Onsager's lower bound for At⁵⁺

The astatine ion At⁵⁺ has 80 electrons and a fixed nucleus, with H = Σᵢ(−½∇ᵢ² − 85/rᵢ) + W (continuum, nonrelativistic, atomic units), where W sums 1/rᵢⱼ over 3160 pairs. Bound its lowest energy E by replacing W with a one-electron potential.

Bounds are rounded outwards (lower ones down, upper ones up). Gaps and percentages come from the printed numbers.

The Hartree–Fock determinant [Xe] 4f¹⁴ 5d¹⁰ 6s² ¹S gives E ≤ −21261. Its repulsion, 7875, is a spherical Hartree energy of 8254 less X = 379 for exchange and self-interaction. Dropping W leaves hydrogenic shells with 2, 8, 18, 32 and 20 electrons, so E ≥ −85²(2/2 + 8/8 + 18/18 + 32/32 + 20/50) = −31790.

Smear each electron into a unit cloud ∝ exp(−|x − xᵢ|²/s²). By Newton's theorem two clouds repel by at most 1/rᵢⱼ, and the 80 clouds minus any screening charge σ have positive Coulomb energy, a square that we drop. If σ is a sum of Gaussians with charges q and radii a,

W ≥ Σᵢu(rᵢ) − D,  u(r) = Σq erf(r/√(a² + s²))/r − 1/(√(2π)s),  D = ΣΣqq′/√(π(a² + a′²)).

The electrons are now independent, so E is at least the sum of the 80 lowest levels of −½∇² − 85/r + u, less D. One Gaussian, with q = 61.4, a = 0.22 and s = 0.061, makes u = 61.4 erf(r/√0.052121)/r − 1/(0.061√(2π)) and D = 61.4²/(0.22√(2π)) ≤ 6836.35. Sturm counts bound the levels from below, per electron: 1s² −3316.38, 2s² −617.02, 2p⁶ −614.01, 3s² −152.88, 3p⁶ −147.59, 3d¹⁰ −136.20, 4s² −49.32, 4p⁶ −45.61, 4d¹⁰ −37.78, 5s² −28.17, 5p⁶ −26.69, 4f¹⁴ −25.79, 5d¹⁰ −23.73, 6s² −19.70, so E ≥ −15708.50 − 6836.35 ≥ −22545.

Mean radii run from 0.018 to 2.0, so let each electron take, at each r, the allowed s that makes u largest. Each row refits the parameters (the first four rows start from the later ones), and its gap is measured from −21261.

Gaussians in σ | total charge | allowed widths | E ≥ | gap | gap/X | seconds
1 | 61.4 | 0.061 | −22545 | 1284 | 3.39 | 1
5 | 79.58 | 0.047 | −22052 | 791 | 2.09 | 1
4 | 79.5 | 0.028, 0.1 | −21775 | 514 | 1.36 | 1
5 | 79.7 | 0.021, 0.05, 0.13 | −21705 | 444 | 1.17 | 2
1 | 59.8 | all | −22305 | 1044 | 2.75 | 0.8
2 | 72.2 | all | −21709 | 448 | 1.18 | 1
3 | 77.1 | all | −21645 | 384 | 1.01 | 2
4 | 79.4 | all | −21630 | 369 | 0.974 | 3
5 | 79.6 | all | −21628 | 367 | 0.968 | 5

Of the first row's gap, more Gaussians alone remove 38%, free widths alone 19%, and both 71%.

With the single width 0.047, (q, a) = (0.78, 0.048), (4.7, 0.059), (15.4, 0.11), (34.8, 0.31), (23.9, 0.88) gives D ≤ 7816.28 and, per electron, the lower bounds 1s² −3240.04, 2s² −566.80, 2p⁶ −557.00, 3s² −141.62, 3p⁶ −133.73, 3d¹⁰ −115.76, 4s² −39.11, 4p⁶ −35.28, 4d¹⁰ −27.41, 4f¹⁴ −16.28, 5s² −14.96, 5p⁶ −13.60, 5d¹⁰ −11.24, 6s² −10.45, so E ≥ −14235.64 − 7816.28 ≥ −22052.

The last row's (q, a) = (1.6, 0.017), (5.7, 0.047), (14.9, 0.12), (33.3, 0.31), (24.1, 0.86) gives D ≤ 8190.61 (the unrounded sum of self-energies near 60.1, 276, 738, 1427, 269 and cross terms near 206, 222, 194, 50.6, 744, 683, 180, 1684, 467, 991). At a few radii, with one term for each Gaussian and the smeared electron's self-energy last, adding the terms as rounded:

r | best s | u(r) | screened charge 85 − ru
0.01 | 0.012 | 81 + 131 + 139 + 121 + 32 − 33 = 471 | 80.3
0.03 | 0.018 | 49 + 114 + 136 + 121 + 32 − 22 = 430 | 72.1
0.1 | 0.037 | 16.0 + 56.0 + 110.2 + 116.4 + 31.5 − 10.8 = 319.3 | 53.1
0.3 | 0.087 | 5.3 + 19.0 + 49.5 + 90.2 + 30.2 − 4.6 = 189.6 | 28.1
1 | 0.31 | 1.60 + 5.70 + 14.90 + 33.26 + 21.16 − 1.29 = 75.33 | 9.7
3 | 1.2 | 0.53 + 1.90 + 4.96 + 11.09 + 8.00 − 0.33 = 26.15 | 6.6

Its lowest levels, beside those of the bare nucleus:

subshell | electrons | −85²/2n² | level ≥ | running sum
1s | 2 | −3613 | −3158.54 | −6317.08
2s | 2 | −903 | −543.67 | −7404.42
2p | 6 | −903 | −526.05 | −10560.72
3s | 2 | −401 | −135.22 | −10831.16
3p | 6 | −401 | −126.46 | −11589.92
3d | 10 | −401 | −109.73 | −12687.22
4s | 2 | −226 | −34.01 | −12755.24
4p | 6 | −226 | −30.01 | −12935.30
4d | 10 | −226 | −22.47 | −13160.00
4f | 14 | −226 | −12.03 | −13328.42
5s | 2 | −145 | −8.45 | −13345.32
5p | 6 | −145 | −6.98 | −13387.20
5d | 10 | −145 | −4.43 | −13431.50
6s | 2 | −100 | −2.79 | −13437.08

So E ≥ −13437.08 − 8190.61 ≥ −21628, and the gap of 367 is 1.7% of the upper bound's size and 4.7% of the repulsion. Deleting each Gaussian in turn, without refitting, costs 61, 378, 1148, 1980 and 317.

Evaluating each step in the determinant splits the gap (uncertified):

source | first row | last row
smearing | 520 | 159
square: clouds about their mean | 292 | 203
square: that mean minus σ | 370 | 2
the rest: orbital relaxation, mesh and rounding | 102 | 3

The hole energy, u minus the potential of σ, stands in for exchange. Per electron:

orbital | ⟨r⟩ | s there | exchange | hole energy | ratio
1s | 0.018 | 0.014 | −29.9 | −45.4 | 1.5
2s | 0.075 | 0.031 | −12.4 | −21.5 | 1.7
2p | 0.063 | 0.027 | −12.3 | −23.9 | 1.9
3s | 0.19 | 0.060 | −6.31 | −11.5 | 1.8
3p | 0.18 | 0.058 | −6.18 | −12.1 | 2.0
3d | 0.15 | 0.050 | −6.02 | −12.7 | 2.1
4s | 0.41 | 0.11 | −3.38 | −6.10 | 1.8
4p | 0.41 | 0.11 | −3.23 | −6.15 | 1.9
4d | 0.41 | 0.11 | −2.95 | −6.08 | 2.1
4f | 0.41 | 0.11 | −2.49 | −5.81 | 2.3
5s | 0.88 | 0.27 | −1.38 | −2.69 | 1.9
5p | 0.94 | 0.29 | −1.23 | −2.54 | 2.1
5d | 1.1 | 0.34 | −0.910 | −2.16 | 2.4
6s | 2.0 | 0.73 | −0.338 | −0.960 | 2.8

Summed over the determinant's electrons, hole energies overshoot exchange by 31, 88, 113, 101, 23 and 1.2 in shells n = 1, 2, 3, 4, 5 and 6. The gap is 154 times the 6s orbital's binding energy, 2.38, far too coarse for ionization energies.